Ising model on the three-layer bcc(100) film, with J₁, J₂, J₂′, J₂″ and J₃′

The infinite three-layer bcc(100) film consists of the integer points (x, y, z) with x ≡ y ≡ z mod 2 and z = 0, 2 (type A) or 1 (type B), with metric R² = x² + y² + z². Each site has a spin σ = ±1, and H = Σ J σᵢσⱼ, counting each pair once, with couplings labelled by symmetry class.

class | R² | example | pairs per site
1 | 3 | (0,0,0) to (1,1,1), A–B | 8/3
2 | 4 | (0,0,0) to (2,0,0), A–A, Δz = 0 | 4/3
2′ | 4 | (−1,1,1) to (1,1,1), B–B | 2/3
2″ | 4 | (0,0,0) to (0,0,2), A–A, Δz = ±2 | 1/3
3′ | 8 | (0,0,0) to (2,2,0), A–A, Δz = 0 | 4/3

Bound the ground-state energy per site, E₀, for (J₁, J₂, J₂′, J₂″, J₃′) = (3, 1, 1, 3, 2), (6, 3, 1, 4, 4), (5, 2, 2, 1, 3) and (−5, 3, 2, 5, 1).

With spatial averages C = ⟨σᵢσⱼ⟩, the energy per site is E = (8/3)J₁C₁ + (4/3)J₂C₂ + (2/3)J₂′C₂′ + (1/3)J₂″C₂″ + (4/3)J₃′C₃′. An inequality that holds in every state of a small cluster can be averaged over all the cluster's symmetry images. That makes it a linear constraint on these moments in any configuration, periodic or not. Below, a, b, c, … are the values on a cluster's sites, in order, and brackets give the classes of their pairs. Each step adds a constraint that the last optimum violates, and minimizes E again. The steps were picked from a wider search, with the final certificate known.

For (3, 1, 1, 3, 2), E = 8C₁ + (4/3)C₂ + (2/3)C₂′ + C₂″ + (8/3)C₃′. Term by term, E ≥ −41/3 at the moments (C₁, C₂, C₂′, C₂″, C₃′) = (−1, −1, −1, −1, −1).
On the triangle a (0,0,0), b (2,2,0), c (1,1,1) [ac, bc in class 1; ab in 3′], ⟨(a+b+c)²⟩ = 3 + 4C₁ + 2C₃′ ≥ 1, as the sum is odd, so L₁ = 1 + 2C₁ + C₃′ ≥ 0. It was −2 at the last optimum; now linear programming gives E ≥ −25/3 at (−1, −1, −1, −1, 1).
On the triangle a (0,0,0), b (2,0,0), c (1,1,1) [ac, bc in 1; ab in 2], (a+b+c)² ≥ 1 gives L₂ = 1 + 2C₁ + C₂ ≥ 0. It was −2; now E ≥ −17/3 at (−1, 1, −1, −1, 1).
On (0,0,0), (1,1,1), (0,0,2) [ab, bc in 1; ac in 2″], (a+b+c)² ≥ 1 gives L₃ = 1 + 2C₁ + C₂″ ≥ 0. It was −2, but (0, −1, −1, −1, −1) still reaches −17/3.
On (0,0,0), (2,0,0), (0,2,0) [ab, ac in 2; bc in 3′], (a+b+c)² ≥ 1 gives L₄ = 1 + 2C₂ + C₃′ ≥ 0. It was −2; now E ≥ −5 at (−1/3, −1/3, −1, −1/3, −1/3).
On (0,0,0), (−1,1,1), (1,1,1) [ab, ac in 1; bc in 2′], (a+b+c)² ≥ 1 gives L₅ = 1 + 2C₁ + C₂′ ≥ 0. It was −2/3; now E ≥ −41/9 at (−1/3, −1/3, −1/3, −1/3, −1/3).
On a (0,0,0), b (2,0,0), c (0,2,0), d (2,2,0), e (1,1,1) [ae, be, ce, de in 1; ab, ac, bd, cd in 2; ad, bc in 3′], ⟨(a+b+c+d+e)²⟩ = 5 + 8C₁ + 8C₂ + 4C₃′ ≥ 1, so L₆ = 1 + 2C₁ + 2C₂ + C₃′ ≥ 0. It was −2/3; now E ≥ −13/3 at (0, 0, −1, −1, −1).
The certificate is E + 13/3 = 2L₁ + L₃ + (1/3)L₅ + (2/3)L₆ + (1/3)(1 + C₂′), in which no term is negative. From above, a search of periodic cells suggests σ = −1 only at (0,0,0), (0,2,0), (1,1,1), (3,3,1), (2,0,2), (2,2,2), with periods (4,0,0), (0,4,0) (12-site cell). Per cell 16 of 32, 8 of 16, 8 of 8, 4 of 4 and 16 of 16 pairs are antiparallel, which matches the optimum, so E₀ = −13/3.
Relative to the ordering energy (a uniformly random configuration’s energy minus this one’s), 13/3, the gap went 215%, 92%, 31%, 31%, 15%, 5.1%, 0, and dropping one constraint reopens it to 77% (L₁), 15% (L₃), 7.7% (L₅) or 5.1% (L₆). For general couplings the multipliers are (4J₃′ − 2J₂)/3 on L₁, J₂″/3 on L₃, (4J₁ − J₂″ − 4J₃′)/3 on L₅, 2J₂/3 on L₆ and (2J₂′ + J₂″ + 4J₃′ − 4J₁)/3 on (1 + C₂′). Varying J₃′ alone, the proof holds for 7/4 ≤ J₃′ ≤ 9/4.

For (6, 3, 1, 4, 4), E = 16C₁ + 4C₂ + (2/3)C₂′ + (4/3)C₂″ + (16/3)C₃′. With L₁ to L₆, E ≥ −8 at (−1/2, 0, 0, 0, 0).
On a (0,0,0), b (2,0,0), c (0,2,0), d (−1,1,1), e (1,1,1), f (0,0,2), add these lines, whose means follow the arrows:
  2(ad + ae + cd + ce + df) + be + ef → 12C₁
  2ac + ab → 3C₂
  2de → 2C₂′
  af → C₂″
  bc → C₃′
  cf − bf → 0, in a further class 3, with R² = 8
Over 2⁶ states the least sum is −5, so L₇ = 5 + 12C₁ + 3C₂ + 2C₂′ + C₂″ + C₃′ ≥ 0. It was −1; now E ≥ −23/3 at (−1/2, 0, 1/2, 0, 0).
The certificate is E + 23/3 = (7/2)L₁ + L₃ + (3/2)L₆ + (1/3)L₇. Take σ = −1 only where 4x + y + 4z ≡ 0, 1, 3, 4, 6, 9, 11, 14 mod 16 (24-site cell). Per cell 48 of 64, 16 of 32, 4 of 16, 4 of 8 and 16 of 32 pairs are antiparallel, which matches the optimum, so E₀ = −23/3.
Relative to the ordering energy, 23/3, the gap went 4.3%, 0, and dropping one constraint reopens it to 65% (L₁), 13% (L₃), 13% (L₆) or 4.3% (L₇). The simpler choice of σ = −1 only at (0,0,0), (1,1,1), (3,1,1), (1,3,1), (3,3,1), (2,2,2), with periods (4,0,0), (0,4,0) (12-site cell) has moments (−1/2, 0, 1, 0, 0), so the certificate's nonzero term is L₇ = 1, and it lies (1/3)·1 = 1/3 above the lower bound.

For (5, 2, 2, 1, 3), E = (40/3)C₁ + (8/3)C₂ + (4/3)C₂′ + (1/3)C₂″ + 4C₃′. With L₁ to L₇, E ≥ −19/3 at (−1/2, 0, 0, 1, 0).
The certificate is E + 19/3 = 3L₁ + (1/3)L₂ + (2/3)L₅ + (2/3)L₆ + (1/3)L₇. Take σ = −1 only where 3x + y ≡ 0, 2 mod 8 (12-site cell). Per cell 24 of 32, 8 of 16, 4 of 8, 0 of 4 and 8 of 16 pairs are antiparallel, which matches the optimum, so E₀ = −19/3.
Relative to the ordering energy, 19/3, dropping one constraint reopens the gap to 70% (L₁), 4.2% (L₅), 7.0% (L₆) or 5.3% (L₇). Dropping just L₂ costs nothing. For general couplings the multipliers are (2J₁ − 2J₂ − J₂′ − J₂″ + 2J₃′)/3 on L₁, (4J₁ − 2J₂′ − 3J₂″ − 4J₃′)/3 on L₂, (2J₂′ − 2J₂″)/3 on L₅, (2J₂ + J₂′ + 2J₃′ − 2J₁)/3 on L₆ and J₂″/3 on L₇. Varying J₂″ alone, the proof holds for 0 ≤ J₂″ ≤ 4/3.

For (−5, 3, 2, 5, 1), E = −(40/3)C₁ + 4C₂ + (4/3)C₂′ + (5/3)C₂″ + (4/3)C₃′. With L₁ to L₇, E ≥ −19 at (1, −1, −1, −1, 1).
On the sites of L₂, (a+b−c)² ≥ 1 gives L₈ = 1 − 2C₁ + C₂ ≥ 0. It was −2; now E ≥ −41/3 at (1, 1, −1, −1, −1).
On the sites of L₃, (a−b+c)² ≥ 1 gives L₉ = 1 − 2C₁ + C₂″ ≥ 0. It was −2; now E ≥ −31/3 at (1, 1, −1, 1, −1).
On the sites of L₁, (a+b−c)² ≥ 1 gives L₁₀ = 1 − 2C₁ + C₃′ ≥ 0. It was −2; now E ≥ −73/9 at (1/3, −1/3, −1, −1/3, −1/3).
On the sites of L₅, (b+c−a)² ≥ 1 gives L₁₁ = 1 − 2C₁ + C₂′ ≥ 0. It was −2/3; now E ≥ −65/9 at (1/3, −1/3, −1/3, −1/3, −1/3).
On the sites of L₆, ⟨(a+b+c+d−e)²⟩ = 5 − 8C₁ + 8C₂ + 4C₃′ ≥ 1, so L₁₂ = 1 − 2C₁ + 2C₂ + C₃′ ≥ 0. It was −2/3; now E ≥ −20/3 at (1/2, 0, 0, 0, 0).
On the sites of L₇, add:
  −(be + ef) − 2(ad + ae + cd + ce + df) → −12C₁
  2ac + ab → 3C₂
  2de → 2C₂′
  af → C₂″
  bc → C₃′
  cf − bf → 0, in class 3
Over 2⁶ states the least sum is −5, so L₁₃ = 5 − 12C₁ + 3C₂ + 2C₂′ + C₂″ + C₃′ ≥ 0. It was −1; now E ≥ −6 at (1/2, 0, 1/2, 0, 0).
The certificate is E + 6 = L₈ + L₉ + (1/6)L₁₀ + (1/2)L₁₂ + (2/3)L₁₃. Take σ = −1 only where 4x + y + 4z ≡ 0, 1, 2, 3, 9, 10, 11, 12 mod 16 (24-site cell). Per cell 16 of 64, 16 of 32, 4 of 16, 4 of 8 and 16 of 32 pairs are antiparallel, which matches the optimum, so E₀ = −6.
Relative to the ordering energy, 6, the gap went 217%, 128%, 72%, 35%, 20%, 11%, 0, and dropping one constraint reopens it to 7.1% (L₈), 17% (L₉), 1.9% (L₁₀), 5.6% (L₁₂) or 11% (L₁₃). As C₂″ = −L₈ + L₉ − (1/2)L₁₀ + (1/2)L₁₂, any configuration within ε of E₀ has −3ε ≤ C₂″ ≤ ε.

The searches whose results were kept took 0.5 s.